Weighted cluster bounds for the Hubbard model on the honeycomb lattice with second-neighbour bonds at n = 1

Spin-½ electrons move on an infinite two-dimensional lattice with sites A and B in each cell. Each cell's bonds, with the far end's cell offset in brackets, are of two types:
  α (first neighbours): A–B, B–A(1,0), B–A(0,1), with t = 1
  β (second neighbours): A–A(1,0), B–B(1,0), A–A(0,1), B–B(0,1), A–A(1,−1), B–B(1,−1), with t = 0.25
Each site has nine bonds.

  H = −Σ_bonds t T_ij + Σ_sites U d_i,

with T_ij = Σ_σ (c†_iσ c_jσ + h.c.), n_i = n_i↑ + n_i↓ and d_i = n_i↑ n_i↓. Here U = 3. There is n = 1 electron per site, and e is the ground-state energy per site. How well do clusters of 2 to 8 sites, and stars, bound e from below?

Bounds are rounded outwards (lower ones down, upper ones up), and levels are rounded down unless marked “about”. Unless stated otherwise, gaps and percentages come from the printed numbers.

Single bonds. Sharing each site's terms equally among its bonds writes H as a sum of two-site operators h.
  α, 3 per cell: h = −T_12 + (1/3)(d_1 + d_2). Its covalent and even ionic singlets form [[0, −2], [−2, 1/3]]. With N = 0 to 4 electrons the lowest levels are 0, −1, 1/6 − (1/6)√145 ≥ −1.8403, −2/3 and 2/3.
  β, 6 per cell: h = −0.25 T_12 + (1/3)(d_1 + d_2). Its covalent and even ionic singlets form [[0, −0.5], [−0.5, 1/3]]. The levels are 0, −0.25, 1/6 − (1/6)√10 ≥ −0.3604, 1/12 and 2/3.
The minima add, so e ≥ [3 × (−1.8403) + 6 × (−0.3604)]/2 ≥ −3.8417.

Stars. Give each site its own terms, with μ = 1.5, and half of each of its bonds. Its neighbours then enter through a single orbital 2, with hopping ½√(Σt²).
  Σt² = 3 × 1² + 6 × 0.25², so h = −√0.84375 T_12 + 3 d_1 − 1.5 n_1, with lowest levels 0, −0.75 − 0.375√10 ≥ −1.9359, −0.75 − 0.75√7 ≥ −2.7344, −0.75 − 0.375√10 ≥ −1.9359 and 0 for N = 0 to 4.
So e ≥ [2 × (−2.7344) + 1.5 × 2]/2 = −1.2344.

Upper bounds come from trial states. Uncorrelated sites, filled at random so as to minimize just the on-site terms, have energy 0. A Hartree–Fock state (local spins up to 0.22, hardly any net spin) gives e ≤ −0.8405. Separate strips holding 13/18 of the bonds, in matrix-product states of bond dimension 50, give e ≤ −0.8033. A gap is the distance from a lower bound to −0.8405, relative to the energy 0.8405 gained over the uncorrelated sites.

Anderson's clusters. Averaging a ground state over the lattice's symmetries keeps its energy and gives equivalent terms equal means. All sites are equivalent. So if a cluster operator h has the same total coefficient, for each type of term, as one cell of H − μ Σ n_i, then 2e − 2μ = ⟨h⟩, which is at least the lowest level λ of h over all sectors of particle number and Sᶻ. Each bound has its own best μ, and a cluster's means refer to a mixture of the lowest states of h with the right density. The table gives the lower bound on e when each total is shared equally, and when the shares are optimized. Sites are named by position, so B10 is site B of cell (1,0).
row | sites | shape | bonds | largest sector | equal weights | optimized | gap | seconds
(a) | A00 B00 A01 | triangle | 2α 1β | 9 | −1.6631 | −1.6631 | 98% | <0.1
(b) | A00 B00 A01 A10 | complete graph | 3α 3β | 36 | −1.3403 | −1.1378 | 35% | 0.1
(c) | A01 B01 A10 B10 A11 | four triangles | 4α 4β | 100 | −1.4917 | −1.3685 | 63% | 0.3
(d) | A00 B00 A01 B01 A10 | five triangles | 4α 4β | 100 | −1.4396 | −1.1378 | 35% | 0.9
(e) | B00 A01 B01 A10 B10 A11 | eight triangles | 6α 6β | 400 | −1.3561 | −1.3561 | 61% | 0.2
(f) | A01 B01 A02 B10 A11 B11 | eight triangles | 5α 6β | 400 | −1.3215 | −1.1173 | 33% | 0.5
(g) | A00 B00 A01 B01 A10 B10 A11 | eleven triangles | 7α 8β | 1225 | −1.2790 | −1.1359 | 35% | 4
(h) | A01 B01 A02 B02 B10 A11 B11 | ten triangles | 6α 8β | 1225 | −1.3796 | −1.1135 | 32% | 9
(i) | A01 B01 A02 B02 B10 A11 B11 A12 | 14 triangles | 8α 10β | 4900 | −1.2663 | −1.1093 | 32% | 14
(j) | A01 B01 A02 A10 B10 A11 B11 A20 | 13 triangles | 7α 10β | 4900 | −1.3174 | −1.0858 | 29% | 12
With equal weights (c), (d), (e), (h) and (j) each lose to some smaller cluster. Optimized, (b) with 4 sites beats every equal-weight row. At equal size, optimized (f) beats (e), (h) beats (g) and (j) beats (i) despite having fewer bonds.

Number the sites as listed, from 1. Row (b) has bonds α 12 23 24, β 13 14 34. Its optimized weights, at μ = 2.95, round to
  h = −3(T_12 + T_23 + T_24)/3 − 1.5(T_13 + T_14 + T_34)/3 + 6 d_2 − 1.5(n_1 + n_3 + n_4)/3 − 4.4 n_2.
With 0, 1, 2, … electrons the lowest levels are about 0.00, −5.21, −8.175, −8.175, −8.175, −8.175, −8.175, −8.174, −5.80. The proved minimum gives e ≥ [−8.1755 + 2.95 × 2]/2 ≥ −1.1378.

Row (f) has bonds α 12 23 25 45 56, β 13 15 24 26 35 46. Its optimized weights, at μ = 2.92, round to
  h = −1.97(T_12 + T_23 + T_45 + T_56)/4 − 1.03 T_25 − 0.48(T_13 + T_46)/2 − 1.02(T_15 + T_24 + T_26 + T_35)/4 + 0.19(d_1 + d_3 + d_4 + d_6)/4 + 5.81(d_2 + d_5)/2 − 1.02(n_1 + n_3 + n_4 + n_6)/4 − 4.82(n_2 + n_5)/2.
The levels are about 0.00, −3.78, −6.74, −7.43, −8.067, −8.071, −8.083, −8.074, −8.063, −8.03, −8.00, −7.26, −5.68. The proved minimum gives e ≥ [−8.0831 + 2.92 × 2]/2 ≥ −1.1216. A separate certificate, not shown, has less rounded coefficients, and its own minimum over all particle numbers gives −1.1173.

Row (h) has bonds α 12 23 26 34 56 67, β 13 16 24 25 27 36 47 57. In its certificate, at μ = 2.8, h is the sum over rows of the coefficient times the average of the operators.
operators | equal share | mean at equal shares (uncertified) | optimized coefficient, rounded
T_ij on α bonds, total −3:
  T_12 | 1/6 | 1.48 | −0.54
  T_23 | 1/6 | 0.87 | −0.57
  T_26 | 1/6 | 0.77 | −1.02
  T_34 | 1/6 | 1.61 | −0.03
  T_56 | 1/6 | 1.22 | −0.42
  T_67 | 1/6 | 1.18 | −0.42
T_ij on β bonds, total −1.5:
  T_13 | 1/8 | 0.19 | −0.21
  T_16 | 1/8 | 0.21 | −0.26
  T_24 | 1/8 | 0.07 | −0.01
  T_25 | 1/8 | 0.10 | −0.27
  T_27 | 1/8 | 0.05 | −0.26
  T_36 | 1/8 | −0.09 | −0.29
  T_47 | 1/8 | 0.38 | 0
  T_57 | 1/8 | 0.16 | −0.2
d_i, total 6:
  d_1 | 1/7 | 0.20 | 0.22
  d_2 | 1/7 | 0.13 | 2.94
  d_3 | 1/7 | 0.16 | 0.32
  d_4 | 1/7 | 0.21 | −0.03
  d_5 | 1/7 | 0.16 | 0.03
  d_6 | 1/7 | 0.14 | 2.49
  d_7 | 1/7 | 0.17 | 0.03
n_i, total −5.6:
  n_1 | 1/7 | 1.07 | −0.31
  n_2 | 1/7 | 0.86 | −2.39
  n_3 | 1/7 | 0.96 | −0.37
  n_4 | 1/7 | 1.08 | 0.02
  n_5 | 1/7 | 1.06 | −0.2
  n_6 | 1/7 | 0.88 | −2.14
  n_7 | 1/7 | 1.08 | −0.21
The levels are about 0.00, −3.66, −6.54, −7.18, −7.76, −7.832, −7.830, −7.828, −7.823, −7.805, −7.77, −7.68, −7.46, −6.75, −5.20. The proved minimum gives e ≥ [−7.8318 + 2.8 × 2]/2 = −1.1159. A separate certificate with less rounded coefficients gives −1.1135. Equal weights let ⟨T_34⟩ exceed ⟨T_26⟩ by 0.84, and the optimum brings both to about 1.07.

Reweighting (h) gains 0.2661, or 49% of its gap at equal weights. By the unrounded bounds of separate runs, reweighting only T_ij gives 34% of that gain, only n_i gives 9% and only d_i gives 2%. Reweighting all but T_ij gives 23%, all but n_i gives 36% and all but d_i gives 52%.

The gap 0.2730 of (h) splits among the terms of H by the difference of their uncertified means:
term | coefficient per site | mean in the bound | in the best trial state | part of the gap
T_ij on α bonds | −1.5 | 1.06850 | 0.96124 | 0.161
T_ij on β bonds | −0.75 | 0.01387 | 0.00000 | 0.010
d_i | 3 | 0.16657 | 0.20044 | 0.102

Result: −1.0858 ≤ e ≤ −0.8405, a gap of 29%. The lower bound comes from row (j), by a separate certificate that is not shown.